# A lower bound for every wave function made of electron pairs in fixed orbitals: 4 electrons in 7 orbitals of vinyllithium with its Li–C2–C3–H5 dihedral at 0°

Vinyllithium (C₂H₃Li, SMILES [Li]C=C, with its heavy atoms numbered from the left), with its Li–C2–C3–H5 dihedral at 0°. Bond lengths in Å: Li–C2 1.88; C2–C3 1.33. We keep 4 electrons in 7 localized RHF/6-31G orbitals, and freeze the other 14. Filled in the mean field: 1 = σ(Li–C2), 2 = π(C2–C3). Empty: 3 = sp(Li), 4 = p(Li), 5 = p′(Li), 6 = σ*(Li–C2), 7 = π*(C2–C3). Only h_pp and the Coulomb and exchange integrals are kept, as no others matter below.

H = Σ h_pq E_pq + ½ Σ (pq|rs) (E_pq E_rs − δ_qr E_ps), where E_pq = a†_p↑ a_q↑ + a†_p↓ a_q↓. It is defined by these rounded integrals, in units of 10 millihartree, with h_pq = h_qp and (pq|rs) = (qp|rs) = (rs|pq). Any others are zero.
h11 = −164, h22 = −143, h33 = −62, h44 = −69, h55 = −66, h66 = −82, h77 = −125
(11|11) = 57, (11|22) = 36, (11|33) = 18, (11|44) = 22, (11|55) = 21, (11|66) = 33, (11|77) = 42, (22|22) = 43, (22|33) = 15, (22|44) = 19, (22|55) = 18, (22|66) = 25, (22|77) = 45, (33|33) = 27, (33|44) = 20, (33|55) = 21, (33|66) = 17, (33|77) = 15, (44|44) = 21, (44|55) = 19, (44|66) = 20, (44|77) = 19, (55|55) = 21, (55|66) = 19, (55|77) = 18, (66|66) = 25, (66|77) = 28, (77|77) = 51
(12|12) = 2, (14|14) = 1, (15|15) = 1, (16|16) = 6, (17|17) = 4, (24|24) = 2, (26|26) = 1, (27|27) = 13, (34|34) = 3, (35|35) = 3, (36|36) = 1, (45|45) = 1, (46|46) = 3, (47|47) = 1, (56|56) = 2, (67|67) = 1

Proved bounds are rounded outwards, the gaps between them come from the printed numbers, and a number after “at most” is rounded up. Means, estimates and other approximate numbers below are rounded one at a time, so a list of them can miss its exact total in the last digit, and one that shows as zero may just be small.

Let E be the lowest energy of 4 electrons among states in which each of these orbitals is either empty or doubly occupied (seniority zero). They include perfect pairing, the antisymmetrized geminal power and pair coupled cluster in these orbitals, so a lower bound on E limits the expectation value of H in any of those wave functions.

## Pairs as hard-core bosons

Let b_p = a_p↓ a_p↑ and N_p = b_p†b_p, which is 0 or 1. The b of different orbitals commute, and b_p b_p† = 1 − N_p. On these states
H = Σ_p (2 h_pp + (pp|pp)) N_p + Σ_{p<q} (4 (pp|qq) − 2 K_pq) N_p N_q + Σ_{p<q} K_pq (b_p†b_q + b_q†b_p),
with K_pq = (pq|pq). Count departures from the mean-field state Φ by x_i = 1 − N_i for its filled orbitals and x_a = N_a for its empty ones. Then the first two sums are
D = −374 + 131 x1 + 103 x2 + 35 x3 + 41 x4 + 43 x5 + 79 x6 + 115 x7 + 140 x1x2 − 72 x1x3 − 86 x1x4 − 82 x1x5 − 120 x1x6 − 160 x1x7 − 60 x2x3 − 72 x2x4 − 72 x2x5 − 98 x2x6 − 154 x2x7 + 74 x3x4 + 78 x3x5 + 66 x3x6 + 60 x3x7 + 74 x4x5 + 74 x4x6 + 74 x4x7 + 72 x5x6 + 72 x5x7 + 110 x6x7

## A trial state

Moving a pair from i to a raises D by some Δ. If that were the only excitation, it would have the amplitude −t, with t = K/(Δ/2 + √(Δ²/4 + K²)), and would lower the energy by K t. These are the main ones.

| i → a | K | Δ | t | K t |
| --- | --- | --- | --- | --- |
| 1 → 4 | 1 | 86 | 0.012 | 0.01 |
| 1 → 5 | 1 | 92 | 0.011 | 0.01 |
| 1 → 6 | 6 | 90 | 0.066 | 0.40 |
| 1 → 7 | 4 | 86 | 0.0464 | 0.19 |
| 2 → 4 | 2 | 72 | 0.028 | 0.06 |
| 2 → 6 | 1 | 84 | 0.012 | 0.01 |
| 2 → 7 | 13 | 64 | 0.195 | 2.54 |

Tuning the amplitudes numerically for the lowest energy gives
ψ = exp(−0.01 b4†b1 − 0.01 b5†b1 − 0.07 b6†b1 − 0.04 b7†b1 − 0.02 b4†b2 − 0.01 b6†b2 − 0.19 b7†b2) Φ.
Summing exactly over its 14 configurations gives ⟨x⟩ ≈ (0.007, 0.035, 0.000, 0.000, 0.000, 0.005, 0.036). D has the mean −371.15 and the hops −5.98, both rounded up, so E ≤ −377.13.

## A nearly linear bound on D

The squares will need a positive multiple of each x, so first get rid of most of D's products. They are large, but they are nearly those of the square of the total charge. With y_i = −x_i and y_a = x_a, the sum Σ y is zero, so we may subtract (Σ λ_p y_p)(Σ y). That takes λ_p + λ_q from the coefficient of each y_p y_q, and λ_p from that of x_p, as x² = x. If every y_p y_q had the same coefficient, taking each λ to be half of it would remove them all. In general we tune the λ numerically for the best final bound, together with the bounds on the products that remain. That tuning allows the square of any combination of the b, or of the b†, and not only the simpler squares in the next section. Tuning the λ, with general squares and nothing rounded, reaches a lower bound of about −377.22 (computed, not proved). With
λ = (77, 63, −3, 9, 9, 35, 75),
D = −374 + 54 x1 + 40 x2 + 38 x3 + 32 x4 + 34 x5 + 44 x6 + 40 x7 + 2 x1x3 + 4 x1x5 − 8 x1x6 − 8 x1x7 − 16 x2x7 + 68 x3x4 + 72 x3x5 + 34 x3x6 − 12 x3x7 + 56 x4x5 + 30 x4x6 − 10 x4x7 + 28 x5x6 − 12 x5x7
Keep each positive product k_ia x_i x_a whose filled and empty orbitals are joined by a hop, and drop the other positive products. Bound each negative one by its own x, using x_p (1 − x_q) ≥ 0:
−8 x1x6 ≥ −8 x6, −8 x1x7 ≥ −8 x1, −16 x2x7 ≥ −12 x2 − 4 x7, −12 x3x7 ≥ −12 x3, −10 x4x7 ≥ −10 x4, −12 x5x7 ≥ −12 x5
That leaves
D ≥ −374 + 46 x1 + 28 x2 + 26 x3 + 22 x4 + 22 x5 + 36 x6 + 36 x7 + 4 x1x5

## Squares that vanish to first order

To first order in its amplitudes, a state like ψ is annihilated by B_i = b_i† + Σ_a t_ia b_a† and by B_a = b_a + Σ_i t_ia b_i. Subtract Σ z_p B_p†B_p from H. Subtract the square of b_i†b_a + t_ia too, with the weight k_ia, which uses up a kept product and costs k_ia t_ia². That removes the hop between i and a exactly if t_ia = K_ia/(z_i + z_a + k_ia). The squares of the B also contain z_p x_p + r_p (1 − x_p), where r_p = Σ_q z_q t_pq², which we round up, and the r are what lowers the bound. A hop c between two filled or two empty orbitals becomes a square when |c| (x_p + x_q) is added, so that is taken from the x too. The z should be as large as all this allows. Subtracting μ Σ y trades the filled orbitals' coefficients against the empty ones'. The numerically tuned value μ = −7 leaves room for
z = (37.8, 21.2, 25.9, 21.3, 23, 36.5, 42.3)
B1 = b1† + (1/59.1) b4† + (1/64.8) b5† + (6/74.3) b6† + (4/80.1) b7†
B2 = b2† + (2/42.5) b4† + (1/57.7) b6† + (13/63.5) b7†
B3 = b3
B4 = b4 + (1/59.1) b1 + (2/42.5) b2
B5 = b5 + (1/64.8) b1
B6 = b6 + (6/74.3) b1 + (1/57.7) b2
B7 = b7 + (4/80.1) b1 + (13/63.5) b2

The squares' cross terms also change the hops between two filled or two empty orbitals, to c = K_pq − Σ_s z_s t_ps t_qs. The table below adds up their unrounded sizes for each orbital, and rounds up. The c are about
1.50 for 1–2, 3.00 for 3–4, 3.00 for 3–5, 1.00 for 3–6, 0.00 for 3–7, 0.99 for 4–5, 2.93 for 4–6, 0.76 for 4–7, 1.95 for 5–6, −0.03 for 5–7, 0.77 for 6–7

| orbital | coefficient of x, with μ | z | r | sizes of its leftover hops | what is left |
| --- | --- | --- | --- | --- | --- |
| 1 | 39 | 37.8 | 0.356 | 1.5 | 0.056 |
| 2 | 21 | 21.2 | 1.832 | 1.5 | 0.132 |
| 3 | 33 | 25.9 | 0 | 7 | 0.1 |
| 4 | 29 | 21.3 | 0.058 | 7.69 | 0.068 |
| 5 | 29 | 23 | 0.01 | 5.98 | 0.03 |
| 6 | 43 | 36.5 | 0.253 | 6.66 | 0.093 |
| 7 | 43 | 42.3 | 0.983 | 1.57 | 0.113 |

No leftover is negative. The terms k t² add up to at most 0.001. Hence E ≥ −374 − 0.356 − 1.832 − 0.058 − 0.01 − 0.253 − 0.983 − 0.001 = −377.493.

The lower bound is at most 0.37 below the upper bound. Evaluating each nonnegative part in ψ shows where that slack lies.

| part | slack |
| --- | --- |
| the squares for the filled orbitals | 0.04 |
| the squares for the empty orbitals | 0.05 |
| the squares for the leftover hops | 0.20 |
| the squares of the b_i†b_a + t | 0.00 |
| the products that were dropped or bounded | 0.06 |
| the leftover terms in x, and rounding | 0.01 |
| rounding of the total and of the rows above | 0.01 |

## Putting the other hops to work

A hop K between two filled or two empty orbitals was paid for by the plain square of b_p + b_q or its adjoint, which doesn't vanish on ψ. Use the square of B_p + B_q instead. It pays for part of the main hops as well, and should win back up to about K Σ_s (t_ps + t_qs)².

| hop | K | estimated gain |
| --- | --- | --- |
| 1–2 | 2 | 0.16 |
| 3–4 | 3 | 0.01 |
| 3–5 | 3 | 0.00 |
| 3–6 | 1 | 0.01 |
| 4–5 | 1 | 0.00 |
| 4–6 | 3 | 0.04 |
| 4–7 | 1 | 0.07 |
| 5–6 | 2 | 0.02 |
| 6–7 | 1 | 0.07 |

Do this for 1–2, 4–6, 4–7, 5–6 and 6–7, and skip any hop whose estimate is under 5% of the largest. So subtract Σ Z_pq B_p†B_q, where the matrix Z has z on its diagonal and these K off it, and is positive definite. The amplitudes must now solve Σ_j Z_ij t_ja + Σ_b t_ib Z_ba + k_ia t_ia = K_ia, and r_p = Σ t_pq Z_qs t_sp. With μ = −4, take
z = (41.8, 25.1, 22.9, 21.7, 21.9, 38.9, 40.6)
B1 = b1† + 0.0104 b4† + 0.0126 b5† + 0.0729 b6† + 0.0428 b7†
B2 = b2† + 0.0376 b4† − 0.0009 b5† + 0.0086 b6† + 0.1959 b7†
B3 = b3
B4 = b4 + 0.0104 b1 + 0.0376 b2
B5 = b5 + 0.0126 b1 − 0.0009 b2
B6 = b6 + 0.0729 b1 + 0.0086 b2
B7 = b7 + 0.0428 b1 + 0.1959 b2

The squares' cross terms also change the hops between two filled or two empty orbitals, to c = K_pq − Z_pq − Σ t_ps Z_su t_uq. The table below adds up their unrounded sizes for each orbital, and rounds up. The c are about
−0.40 for 1–2, 3.00 for 3–4, 3.00 for 3–5, 1.00 for 3–6, 0.00 for 3–7, 0.99 for 4–5, −0.05 for 4–6, −0.21 for 4–7, −0.04 for 5–6, −0.02 for 5–7, −0.20 for 6–7

| orbital | coefficient of x, with μ | z | r | sizes of its leftover hops | what is left |
| --- | --- | --- | --- | --- | --- |
| 1 | 42 | 41.8 | 0.303 | 0.4 | 0.103 |
| 2 | 24 | 25.1 | 1.612 | 0.4 | 0.112 |
| 3 | 30 | 22.9 | 0 | 7 | 0.1 |
| 4 | 26 | 21.7 | 0.042 | 4.26 | 0.082 |
| 5 | 26 | 21.9 | 0.007 | 4.06 | 0.047 |
| 6 | 40 | 38.9 | 0.227 | 1.29 | 0.037 |
| 7 | 40 | 40.6 | 1.074 | 0.44 | 0.034 |

No leftover is negative. Rounding the amplitudes leaves hops between filled and empty orbitals whose sizes add up to at most 0.017. The terms k t² add up to at most 0.001. Hence E ≥ −374 − 0.303 − 1.612 − 0.042 − 0.007 − 0.227 − 1.074 − 0.017 − 0.001 = −377.283.

The lower bound is at most 0.16 below the upper bound. Evaluating each nonnegative part in ψ shows where that slack lies.

| part | slack |
| --- | --- |
| the squares for the filled orbitals | 0.01 |
| the squares for the empty orbitals | 0.02 |
| the squares for the leftover hops | 0.03 |
| the squares of the b_i†b_a + t | 0.00 |
| the products that were dropped or bounded | 0.06 |
| the leftover terms in x, and rounding | 0.03 |
| rounding of the total and of the rows above | 0.01 |

## Testing a natural-orbital functional

Piris's functional PNOF7 prescribes the means of x_p x_q and b_p†b_q directly, without a wave function. Pair the orbitals as 1–6 and 2–7, and let φ_p = √(⟨x_p⟩(1 − ⟨x_p⟩)). The two orbitals of a pair are excited together, with ⟨b_i†b_a⟩ = −φ_i. Orbitals of different pairs are excited independently, and yet have ⟨b_p†b_q⟩ = −φ_p φ_q. With ⟨x⟩ = 0.007 and 0.04 for the pairs, which is near its minimum, and 0 for any other orbital, its energy is about −377.17. That is above the proved bound, so this test doesn't rule these means out.

## Result

So, rounding outwards, −377.29 ≤ E ≤ −377.13 is proved for this Hamiltonian. The window is 0.16 wide (about 1.6 millihartree), against the 3.13 by which the upper bound lies below the mean-field determinant. Diagonalizing in floating point gives E ≈ −377.14, which isn't part of the proof.

# The same method for 4 electrons in 7 orbitals of vinyllithium with its Li–C2–C3–H5 dihedral at 50°

Vinyllithium (C₂H₃Li, SMILES [Li]C=C, with its heavy atoms numbered from the left), turned about its C2–C3 bond so that the dihedral Li–C2–C3–H5 is 50° (from 0°). Bond lengths in Å: Li–C2 1.88; C2–C3 1.33. We keep 4 electrons in 7 localized RHF/6-31G orbitals, and freeze the other 14. Filled in the mean field: 1 = σ(Li–C2), 2 = π(C2–C3). Empty: 3 = sp(Li), 4 = p(Li), 5 = p′(Li), 6 = σ*(Li–C2), 7 = π*(C2–C3). Only h_pp and the Coulomb and exchange integrals are kept, as no others matter below.

H = Σ h_pq E_pq + ½ Σ (pq|rs) (E_pq E_rs − δ_qr E_ps), where E_pq = a†_p↑ a_q↑ + a†_p↓ a_q↓. It is defined by these rounded integrals, in units of 10 millihartree, with h_pq = h_qp and (pq|rs) = (qp|rs) = (rs|pq). Any others are zero.
h11 = −163, h22 = −142, h33 = −62, h44 = −67, h55 = −69, h66 = −81, h77 = −125
(11|11) = 57, (11|22) = 35, (11|33) = 18, (11|44) = 21, (11|55) = 22, (11|66) = 33, (11|77) = 43, (22|22) = 42, (22|33) = 15, (22|44) = 18, (22|55) = 20, (22|66) = 24, (22|77) = 44, (33|33) = 27, (33|44) = 20, (33|55) = 20, (33|66) = 17, (33|77) = 15, (44|44) = 22, (44|55) = 19, (44|66) = 19, (44|77) = 18, (55|55) = 21, (55|66) = 19, (55|77) = 20, (66|66) = 25, (66|77) = 27, (77|77) = 51
(12|12) = 2, (14|14) = 1, (15|15) = 1, (16|16) = 6, (17|17) = 4, (24|24) = 1, (25|25) = 2, (26|26) = 1, (27|27) = 13, (34|34) = 3, (35|35) = 3, (36|36) = 1, (45|45) = 1, (46|46) = 3, (56|56) = 2, (57|57) = 1, (67|67) = 1

Let E be the lowest energy of 4 electrons among states in which each of these orbitals is either empty or doubly occupied (seniority zero).

## Pairs as hard-core bosons

On these states
H = Σ_p (2 h_pp + (pp|pp)) N_p + Σ_{p<q} (4 (pp|qq) − 2 K_pq) N_p N_q + Σ_{p<q} K_pq (b_p†b_q + b_q†b_p),
with K_pq = (pq|pq). Count departures from the mean-field state Φ by x_i = 1 − N_i for its filled orbitals and x_a = N_a for its empty ones. Then the first two sums are
D = −375 + 133 x1 + 106 x2 + 35 x3 + 40 x4 + 45 x5 + 77 x6 + 115 x7 + 136 x1x2 − 72 x1x3 − 82 x1x4 − 86 x1x5 − 120 x1x6 − 164 x1x7 − 60 x2x3 − 70 x2x4 − 76 x2x5 − 94 x2x6 − 150 x2x7 + 74 x3x4 + 74 x3x5 + 66 x3x6 + 60 x3x7 + 74 x4x5 + 70 x4x6 + 72 x4x7 + 72 x5x6 + 78 x5x7 + 106 x6x7

## A trial state

| i → a | K | Δ | t | K t |
| --- | --- | --- | --- | --- |
| 1 → 4 | 1 | 91 | 0.011 | 0.01 |
| 1 → 5 | 1 | 92 | 0.011 | 0.01 |
| 1 → 6 | 6 | 90 | 0.066 | 0.40 |
| 1 → 7 | 4 | 84 | 0.048 | 0.19 |
| 2 → 4 | 1 | 76 | 0.013 | 0.01 |
| 2 → 5 | 2 | 75 | 0.027 | 0.05 |
| 2 → 6 | 1 | 89 | 0.011 | 0.01 |
| 2 → 7 | 13 | 71 | 0.17734 | 2.31 |

Tuning the amplitudes numerically for the lowest energy gives
ψ = exp(−0.01 b4†b1 − 0.01 b5†b1 − 0.07 b6†b1 − 0.04 b7†b1 − 0.01 b4†b2 − 0.02 b5†b2 − 0.01 b6†b2 − 0.18 b7†b2) Φ.
Summing exactly over its 15 configurations gives ⟨x⟩ ≈ (0.007, 0.032, 0.000, 0.000, 0.000, 0.005, 0.033). D has the mean −372.146 and the hops −5.769, both rounded up, so E ≤ −377.91.

## A nearly linear bound on D

With y_i = −x_i and y_a = x_a, the sum Σ y is zero, so we may subtract (Σ λ_p y_p)(Σ y). Tuning the λ, with general squares and nothing rounded, reaches a lower bound of about −378.05 (computed, not proved). With
λ = (74, 62, −2, 8, 12, 32, 74),
D = −375 + 59 x1 + 44 x2 + 37 x3 + 32 x4 + 33 x5 + 45 x6 + 41 x7 − 14 x1x6 − 16 x1x7 − 2 x2x5 − 14 x2x7 + 68 x3x4 + 64 x3x5 + 36 x3x6 − 12 x3x7 + 54 x4x5 + 30 x4x6 − 10 x4x7 + 28 x5x6 − 8 x5x7
Drop the positive products. Bound each negative one by its own x, using x_p (1 − x_q) ≥ 0:
−14 x1x6 ≥ −14 x6, −16 x1x7 ≥ −16 x1, −2 x2x5 ≥ −2 x5, −14 x2x7 ≥ −12 x2 − 2 x7, −12 x3x7 ≥ −12 x3, −10 x4x7 ≥ −10 x4, −8 x5x7 ≥ −8 x5
That leaves
D ≥ −375 + 43 x1 + 32 x2 + 25 x3 + 22 x4 + 23 x5 + 31 x6 + 39 x7

## Squares that vanish to first order

Subtract Σ z_p B_p†B_p from H. That removes the hop between i and a exactly if t_ia = K_ia/(z_i + z_a). The numerically tuned value μ = −9 leaves room for
z = (32.8, 23.1, 26.9, 23.9, 25.3, 33.5, 47.1)
B1 = b1† + (1/56.7) b4† + (1/58.1) b5† + (6/66.3) b6† + (4/79.9) b7†
B2 = b2† + (1/47) b4† + (2/48.4) b5† + (1/56.6) b6† + (13/70.2) b7†
B3 = b3
B4 = b4 + (1/56.7) b1 + (1/47) b2
B5 = b5 + (1/58.1) b1 + (2/48.4) b2
B6 = b6 + (6/66.3) b1 + (1/56.6) b2
B7 = b7 + (4/79.9) b1 + (13/70.2) b2

The squares' cross terms also change the hops between two filled or two empty orbitals, to c = K_pq − Σ_s z_s t_ps t_qs. The table below adds up their unrounded sizes for each orbital, and rounds up. The c are about
1.48 for 1–2, 3.00 for 3–4, 3.00 for 3–5, 1.00 for 3–6, 0.00 for 3–7, 0.97 for 4–5, 2.94 for 4–6, −0.12 for 4–7, 1.93 for 5–6, 0.79 for 5–7, 0.78 for 6–7

| orbital | coefficient of x, with μ | z | r | sizes of its leftover hops | what is left |
| --- | --- | --- | --- | --- | --- |
| 1 | 34 | 32.8 | 0.408 | 1.49 | 0.118 |
| 2 | 23 | 23.1 | 1.68 | 1.49 | 0.09 |
| 3 | 34 | 26.9 | 0 | 7 | 0.1 |
| 4 | 31 | 23.9 | 0.021 | 7.03 | 0.091 |
| 5 | 32 | 25.3 | 0.05 | 6.7 | 0.05 |
| 6 | 40 | 33.5 | 0.276 | 6.65 | 0.126 |
| 7 | 48 | 47.1 | 0.875 | 1.7 | 0.075 |

No leftover is negative. Hence E ≥ −375 − 0.408 − 1.68 − 0.021 − 0.05 − 0.276 − 0.875 = −378.31.

The lower bound is at most 0.40 below the upper bound.

| part | slack |
| --- | --- |
| the squares for the filled orbitals | 0.04 |
| the squares for the empty orbitals | 0.05 |
| the squares for the leftover hops | 0.20 |
| the products that were dropped or bounded | 0.10 |
| the leftover terms in x, and rounding | 0.01 |

## Putting the other hops to work

A hop K between two filled or two empty orbitals was paid for by the plain square of b_p + b_q or its adjoint, which doesn't vanish on ψ. Use the square of B_p + B_q instead.

| hop | K | estimated gain |
| --- | --- | --- |
| 1–2 | 2 | 0.14 |
| 3–4 | 3 | 0.00 |
| 3–5 | 3 | 0.01 |
| 3–6 | 1 | 0.01 |
| 4–5 | 1 | 0.01 |
| 4–6 | 3 | 0.04 |
| 5–6 | 2 | 0.03 |
| 5–7 | 1 | 0.06 |
| 6–7 | 1 | 0.06 |

Do this for 1–2, 3–6, 4–6, 5–6, 5–7 and 6–7, and skip any hop whose estimate is under 5% of the largest. So subtract Σ Z_pq B_p†B_q, where the matrix Z has z on its diagonal and these K off it, and is positive definite. The amplitudes must now solve Σ_j Z_ij t_ja + Σ_b t_ib Z_ba = K_ia, and r_p = Σ t_pq Z_qs t_sp. With μ = −6, take
z = (36.8, 27, 24.9, 23.8, 24.7, 36.9, 45.4)
B1 = b1† − 0.0013 b3† + 0.0119 b4† + 0.0118 b5† + 0.0798 b6† + 0.0432 b7†
B2 = b2† − 0.0001 b3† + 0.0187 b4† + 0.0345 b5† + 0.0084 b6† + 0.1778 b7†
B3 = b3 − 0.0013 b1 − 0.0001 b2
B4 = b4 + 0.0119 b1 + 0.0187 b2
B5 = b5 + 0.0118 b1 + 0.0345 b2
B6 = b6 + 0.0798 b1 + 0.0084 b2
B7 = b7 + 0.0432 b1 + 0.1778 b2

The squares' cross terms also change the hops between two filled or two empty orbitals, to c = K_pq − Z_pq − Σ t_ps Z_su t_uq. The table below adds up their unrounded sizes for each orbital, and rounds up. The c are about
−0.42 for 1–2, 3.00 for 3–4, 3.00 for 3–5, 0.00 for 3–6, 0.00 for 3–7, 0.98 for 4–5, −0.04 for 4–6, −0.11 for 4–7, −0.05 for 5–6, −0.19 for 5–7, −0.20 for 6–7

| orbital | coefficient of x, with μ | z | r | sizes of its leftover hops | what is left |
| --- | --- | --- | --- | --- | --- |
| 1 | 37 | 36.8 | 0.344 | 0.42 | 0.124 |
| 2 | 26 | 27 | 1.493 | 0.42 | 0.073 |
| 3 | 31 | 24.9 | 0.001 | 6.01 | 0.091 |
| 4 | 28 | 23.8 | 0.016 | 4.14 | 0.076 |
| 5 | 29 | 24.7 | 0.039 | 4.22 | 0.119 |
| 6 | 37 | 36.9 | 0.239 | 0.3 | 0.039 |
| 7 | 45 | 45.4 | 0.953 | 0.51 | 0.043 |

No leftover is negative. Rounding the amplitudes leaves hops between filled and empty orbitals whose sizes add up to at most 0.015. Hence E ≥ −375 − 0.344 − 1.493 − 0.001 − 0.016 − 0.039 − 0.239 − 0.953 − 0.015 = −378.1.

The lower bound is at most 0.19 below the upper bound.

| part | slack |
| --- | --- |
| the squares for the filled orbitals | 0.02 |
| the squares for the empty orbitals | 0.02 |
| the squares for the leftover hops | 0.03 |
| the products that were dropped or bounded | 0.10 |
| the leftover terms in x, and rounding | 0.02 |

## Testing a natural-orbital functional

Piris's functional PNOF7 prescribes the means of x_p x_q and b_p†b_q directly, without a wave function. Pair the orbitals as 1–6 and 2–7, and let φ_p = √(⟨x_p⟩(1 − ⟨x_p⟩)). With ⟨x⟩ = 0.007 and 0.033 for the pairs, which is near its minimum, and 0 for any other orbital, its energy is about −377.91. That is above the proved bound, so this test doesn't rule these means out.

## Result

So −378.10 ≤ E ≤ −377.91 is proved for this Hamiltonian. The window is 0.19 wide (about 1.9 millihartree), against the 2.91 by which the upper bound lies below the mean-field determinant. Diagonalizing in floating point gives E ≈ −377.92, which isn't part of the proof.

# The same method for 4 electrons in 7 orbitals of vinyllithium with its Li–C2–C3–H5 dihedral at 85°

Vinyllithium (C₂H₃Li, SMILES [Li]C=C, with its heavy atoms numbered from the left), turned about its C2–C3 bond so that the dihedral Li–C2–C3–H5 is 85° (from 0°). Bond lengths in Å: Li–C2 1.88; C2–C3 1.33. We keep 4 electrons in 7 localized RHF/6-31G orbitals, and freeze the other 14. Filled in the mean field: 1 = sp(Li) + sp(C2), 2 = π(C2–C3). Empty: 3 = sp(Li), 4 = p(Li), 5 = p′(Li), 6 = σ*(Li–C2), 7 = π*(C2–C3). Only h_pp and the Coulomb and exchange integrals are kept, as no others matter below.

H = Σ h_pq E_pq + ½ Σ (pq|rs) (E_pq E_rs − δ_qr E_ps), where E_pq = a†_p↑ a_q↑ + a†_p↓ a_q↓. It is defined by these rounded integrals, in units of 10 millihartree, with h_pq = h_qp and (pq|rs) = (qp|rs) = (rs|pq). Any others are zero.
h11 = −156, h22 = −143, h33 = −63, h44 = −66, h55 = −72, h66 = −79, h77 = −124
(11|11) = 54, (11|22) = 36, (11|33) = 17, (11|44) = 20, (11|55) = 23, (11|66) = 32, (11|77) = 41, (22|22) = 41, (22|33) = 16, (22|44) = 18, (22|55) = 23, (22|66) = 24, (22|77) = 44, (33|33) = 27, (33|44) = 21, (33|55) = 20, (33|66) = 18, (33|77) = 15, (44|44) = 22, (44|55) = 19, (44|66) = 19, (44|77) = 18, (55|55) = 22, (55|66) = 20, (55|77) = 23, (66|66) = 24, (66|77) = 26, (77|77) = 51
(12|12) = 2, (15|15) = 1, (16|16) = 5, (17|17) = 3, (23|23) = 1, (25|25) = 3, (26|26) = 1, (27|27) = 13, (34|34) = 3, (35|35) = 3, (36|36) = 1, (45|45) = 1, (46|46) = 2, (56|56) = 2, (57|57) = 2, (67|67) = 1

Let E be the lowest energy of 4 electrons among states in which each of these orbitals is either empty or doubly occupied (seniority zero).

## Pairs as hard-core bosons

On these states
H = Σ_p (2 h_pp + (pp|pp)) N_p + Σ_{p<q} (4 (pp|qq) − 2 K_pq) N_p N_q + Σ_{p<q} K_pq (b_p†b_q + b_q†b_p),
with K_pq = (pq|pq). Count departures from the mean-field state Φ by x_i = 1 − N_i for its filled orbitals and x_a = N_a for its empty ones. Then the first two sums are
D = −363 + 118 x1 + 105 x2 + 31 x3 + 42 x4 + 54 x5 + 78 x6 + 111 x7 + 140 x1x2 − 68 x1x3 − 80 x1x4 − 90 x1x5 − 118 x1x6 − 158 x1x7 − 62 x2x3 − 72 x2x4 − 86 x2x5 − 94 x2x6 − 150 x2x7 + 78 x3x4 + 74 x3x5 + 70 x3x6 + 60 x3x7 + 74 x4x5 + 72 x4x6 + 72 x4x7 + 76 x5x6 + 88 x5x7 + 102 x6x7

## A trial state

| i → a | K | Δ | t | K t |
| --- | --- | --- | --- | --- |
| 1 → 5 | 1 | 82 | 0.012 | 0.01 |
| 1 → 6 | 5 | 78 | 0.064 | 0.32 |
| 1 → 7 | 3 | 71 | 0.042 | 0.13 |
| 2 → 3 | 1 | 74 | 0.014 | 0.01 |
| 2 → 5 | 3 | 73 | 0.041 | 0.12 |
| 2 → 6 | 1 | 89 | 0.011 | 0.01 |
| 2 → 7 | 13 | 66 | 0.190 | 2.47 |

Tuning the amplitudes numerically for the lowest energy gives
ψ = exp(−0.01 b5†b1 − 0.06 b6†b1 − 0.03 b7†b1 − 0.01 b3†b2 − 0.03 b5†b2 − 0.01 b6†b2 − 0.19 b7†b2) Φ.
Summing exactly over its 14 configurations gives ⟨x⟩ ≈ (0.005, 0.036, 0.000, 0.000, 0.001, 0.004, 0.036). D has the mean −360.27 and the hops −5.70, both rounded up, so E ≤ −365.97.

## A nearly linear bound on D

With y_i = −x_i and y_a = x_a, the sum Σ y is zero, so we may subtract (Σ λ_p y_p)(Σ y). Tuning the λ, with general squares and nothing rounded, reaches a lower bound of about −366.06 (computed, not proved). With
λ = (74, 66, −6, 6, 16, 28, 74),
D = −363 + 44 x1 + 39 x2 + 37 x3 + 36 x4 + 38 x5 + 50 x6 + 37 x7 − 16 x1x6 − 10 x1x7 − 2 x2x3 − 4 x2x5 − 10 x2x7 + 78 x3x4 + 64 x3x5 + 48 x3x6 − 8 x3x7 + 52 x4x5 + 38 x4x6 − 8 x4x7 + 32 x5x6 − 2 x5x7
Drop the positive products. Bound each negative one by its own x, using x_p (1 − x_q) ≥ 0:
−16 x1x6 ≥ −16 x6, −10 x1x7 ≥ −10 x1, −2 x2x3 ≥ −2 x3, −4 x2x5 ≥ −4 x5, −10 x2x7 ≥ −2 x2 − 8 x7, −8 x3x7 ≥ −8 x3, −8 x4x7 ≥ −8 x4, −2 x5x7 ≥ −2 x5
That leaves
D ≥ −363 + 34 x1 + 37 x2 + 27 x3 + 28 x4 + 32 x5 + 34 x6 + 29 x7

## Squares that vanish to first order

Subtract Σ z_p B_p†B_p from H. That removes the hop between i and a exactly if t_ia = K_ia/(z_i + z_a). The numerically tuned value μ = −6 leaves room for
z = (26.6, 30.8, 25.9, 27.9, 30.4, 34.4, 33.7)
B1 = b1† + (1/57) b5† + (5/61) b6† + (3/60.3) b7†
B2 = b2† + (1/56.7) b3† + (3/61.2) b5† + (1/65.2) b6† + (13/64.5) b7†
B3 = b3 + (1/56.7) b2
B4 = b4
B5 = b5 + (1/57) b1 + (3/61.2) b2
B6 = b6 + (5/61) b1 + (1/65.2) b2
B7 = b7 + (3/60.3) b1 + (13/64.5) b2

The squares' cross terms also change the hops between two filled or two empty orbitals, to c = K_pq − Σ_s z_s t_ps t_qs. The table below adds up their unrounded sizes for each orbital, and rounds up. The c are about
1.59 for 1–2, 3.00 for 3–4, 2.97 for 3–5, 0.99 for 3–6, −0.11 for 3–7, 1.00 for 4–5, 2.00 for 4–6, 0.00 for 4–7, 1.94 for 5–6, 1.67 for 5–7, 0.80 for 6–7

| orbital | coefficient of x, with μ | z | r | sizes of its leftover hops | what is left |
| --- | --- | --- | --- | --- | --- |
| 1 | 28 | 26.6 | 0.324 | 1.6 | 0.124 |
| 2 | 31 | 30.8 | 1.459 | 1.6 | 0.059 |
| 3 | 33 | 25.9 | 0.01 | 7.08 | 0.03 |
| 4 | 34 | 27.9 | 0 | 6 | 0.1 |
| 5 | 38 | 30.4 | 0.083 | 7.59 | 0.093 |
| 6 | 40 | 34.4 | 0.186 | 5.73 | 0.056 |
| 7 | 35 | 33.7 | 1.318 | 2.58 | 0.038 |

No leftover is negative. Hence E ≥ −363 − 0.324 − 1.459 − 0.01 − 0.083 − 0.186 − 1.318 = −366.38.

The lower bound is at most 0.41 below the upper bound.

| part | slack |
| --- | --- |
| the squares for the filled orbitals | 0.05 |
| the squares for the empty orbitals | 0.06 |
| the squares for the leftover hops | 0.24 |
| the products that were dropped or bounded | 0.05 |
| the leftover terms in x, and rounding | 0.01 |

## Putting the other hops to work

A hop K between two filled or two empty orbitals was paid for by the plain square of b_p + b_q or its adjoint, which doesn't vanish on ψ. Use the square of B_p + B_q instead.

| hop | K | estimated gain |
| --- | --- | --- |
| 1–2 | 2 | 0.15 |
| 3–4 | 3 | 0.00 |
| 3–5 | 3 | 0.01 |
| 3–6 | 1 | 0.01 |
| 4–5 | 1 | 0.00 |
| 4–6 | 2 | 0.01 |
| 5–6 | 2 | 0.03 |
| 5–7 | 2 | 0.13 |
| 6–7 | 1 | 0.06 |

Do this for 1–2, 3–5, 3–6, 4–6, 5–6, 5–7 and 6–7, and skip any hop whose estimate is under 5% of the largest. So subtract Σ Z_pq B_p†B_q, where the matrix Z has z on its diagonal and these K off it, and is positive definite. The amplitudes must now solve Σ_j Z_ij t_ja + Σ_b t_ib Z_ba = K_ia, and r_p = Σ t_pq Z_qs t_sp. With μ = −4, take
z = (29.9, 33.9, 27.8, 27.9, 34.7, 37.9, 33.7)
B1 = b1† − 0.0023 b3† − 0.0025 b4† + 0.011 b5† + 0.0727 b6† + 0.0397 b7†
B2 = b2† + 0.0144 b3† − 0.0002 b4† + 0.037 b5† + 0.008 b6† + 0.1899 b7†
B3 = b3 − 0.0023 b1 + 0.0144 b2
B4 = b4 − 0.0025 b1 − 0.0002 b2
B5 = b5 + 0.011 b1 + 0.037 b2
B6 = b6 + 0.0727 b1 + 0.008 b2
B7 = b7 + 0.0397 b1 + 0.1899 b2

The squares' cross terms also change the hops between two filled or two empty orbitals, to c = K_pq − Z_pq − Σ t_ps Z_su t_uq. The table below adds up their unrounded sizes for each orbital, and rounds up. The c are about
−0.32 for 1–2, 3.00 for 3–4, −0.02 for 3–5, 0.00 for 3–6, −0.09 for 3–7, 1.00 for 4–5, 0.01 for 4–6, 0.01 for 4–7, −0.04 for 5–6, −0.26 for 5–7, −0.17 for 6–7

| orbital | coefficient of x, with μ | z | r | sizes of its leftover hops | what is left |
| --- | --- | --- | --- | --- | --- |
| 1 | 30 | 29.9 | 0.268 | 0.32 | 0.048 |
| 2 | 33 | 33.9 | 1.307 | 0.32 | 0.087 |
| 3 | 31 | 27.8 | 0.008 | 3.11 | 0.098 |
| 4 | 32 | 27.9 | 0.001 | 4.02 | 0.081 |
| 5 | 36 | 34.7 | 0.052 | 1.32 | 0.032 |
| 6 | 38 | 37.9 | 0.163 | 0.22 | 0.043 |
| 7 | 33 | 33.7 | 1.3 | 0.52 | 0.08 |

No leftover is negative. Rounding the amplitudes leaves hops between filled and empty orbitals whose sizes add up to at most 0.015. Hence E ≥ −363 − 0.268 − 1.307 − 0.008 − 0.001 − 0.052 − 0.163 − 1.3 − 0.015 = −366.114.

The lower bound is at most 0.15 below the upper bound.

| part | slack |
| --- | --- |
| the squares for the filled orbitals | 0.02 |
| the squares for the empty orbitals | 0.02 |
| the squares for the leftover hops | 0.03 |
| the products that were dropped or bounded | 0.05 |
| the leftover terms in x, and rounding | 0.02 |
| rounding of the total and of the rows above | 0.01 |

## Testing a natural-orbital functional

Piris's functional PNOF7 prescribes the means of x_p x_q and b_p†b_q directly, without a wave function. Pair the orbitals as 1–6 and 2–7, and let φ_p = √(⟨x_p⟩(1 − ⟨x_p⟩)). With ⟨x⟩ = 0.007 and 0.038 for the pairs, which is near its minimum, and 0 for any other orbital, its energy is about −365.98. That is above the proved bound, so this test doesn't rule these means out.

## Result

So, rounding outwards, −366.12 ≤ E ≤ −365.97 is proved for this Hamiltonian. The window is 0.15 wide (about 1.5 millihartree), against the 2.97 by which the upper bound lies below the mean-field determinant. Diagonalizing in floating point gives E ≈ −365.99, which isn't part of the proof.